Particular solutions in a convex hexagon

The vertices are A(7, 0), B(8, 4), C(6, 7), D(3, 7), E(0, 2) and F(3, 1), anticlockwise. Enclose the lowest eigenvalues of the continuum −∇² with hard walls.

Bounds are rounded outwards (lower ones down, upper ones up), and the relative error ε is rounded up.

In polar coordinates about a corner, with θ = 0 on the next side and continuous across the polygon, write [ν] = J_ν(0.726r) sin νθ. If ν is a multiple of 180°/angle, this vanishes on both adjacent sides. The sum u of the terms below solves −∇²u = 0.726²u exactly, and is fitted to be small on the walls. Every fit starts from an accurate finite-element estimate of the level.

corner | angle | terms | r, θ at (4.5, 3.5) | value there
A | 90° | −0.79[2] − 2.29[4] | 4.301, 49.6° | −0.2720
B | 132.27° | 1.93[1.361] + 0.75[2.722] − 3.63[4.082] | 3.536, 64.4° | 1.2940
C | 123.69° | 1.3[1.455] − 2.49[2.911] | 3.808, 66.8° | 0.8321
D | 120.96° | 1.82[1.488] + 0.45[2.976] | 3.808, 54.2° | 0.9544
E | 77.47° | −0.58[2.323] | 4.743, 36.9° | −0.2700
F | 175.60° | −2.69[1.025] − 0.54[2.050] − 0.31[3.075] | 2.915, 73.1° | −1.5406

side | u at its midpoint, corner by corner | proved bound on its size along the side
AB | 0.942 − 0.344 − 0.013 − 0.580 = 0.005 | 0.021
BC | −0.66866 + 0.29194 + 0.02489 + 0.35186 = 0.00003 | 0.0083
CD | −0.5866 − 0.0877 − 0.0539 + 0.7279 = −0.0003 | 0.0075
DE | 0.8984 + 0.5969 − 0.8233 − 0.6707 = 0.0013 | 0.011
EF | 0.0477 + 0.4275 − 0.7064 + 0.2348 = 0.0036 | 0.019
FA | −0.470 + 0.668 − 0.169 − 0.018 = 0.011 | 0.021

On the disc of radius 2.75 about (4.5, 3.5), the angular mean of u is 0.998 J₀(0.726r), whose square integrates to 0.998²π×2.75²(J₀² + J₁²), with J₀ = 0.226 and J₁ = 0.577 at the rim. So ‖u‖ ≥ 3.01. Then ε = (wall maximum)√area/‖u‖ ≤ 0.021√37/3.01 ≤ 0.043, and Moler–Payne puts a level between 0.726²/(1 ± ε), in [0.505, 0.551]. It is λ₁, since finite elements prove λ₂ ≥ 1.27. Longer sums, with the wavenumber refitted, give:

terms | relative error ε | lower | upper | time
16 | 0.018 | 0.518 | 0.538 | 90 ms
24 | 0.00053 | 0.52816 | 0.52873 | 0.1 s
32 | 4.9×10⁻⁵ | 0.528417 | 0.528470 | 0.2 s
40 | 5.9×10⁻⁷ | 0.52844279 | 0.52844342 | 0.3 s

With one corner left out and all 32 terms placed at the others, ε is 0.021 without B (ν = 1.361), 0.012 without D (ν = 1.488), 0.011 without C (ν = 1.455), 0.0069 without F (ν = 1.025), 0.00071 without E (ν = 2.323) and 0.00027 without A (ν = 2).

Higher levels are enclosed in the same way, and numbered by finite-element bounds on their neighbours.

level | the one before ≤ | the next ≥ | ε, 40 terms | enclosure
2 | 0.529 | 1.32 | 2.2×10⁻⁵ | 1.283302 to 1.283359
3 | 1.29 | 2.21 | 1.0×10⁻⁵ | 1.340787 to 1.340815
4 | 1.35 | 2.42 | 9.6×10⁻⁵ | 2.24543 to 2.24587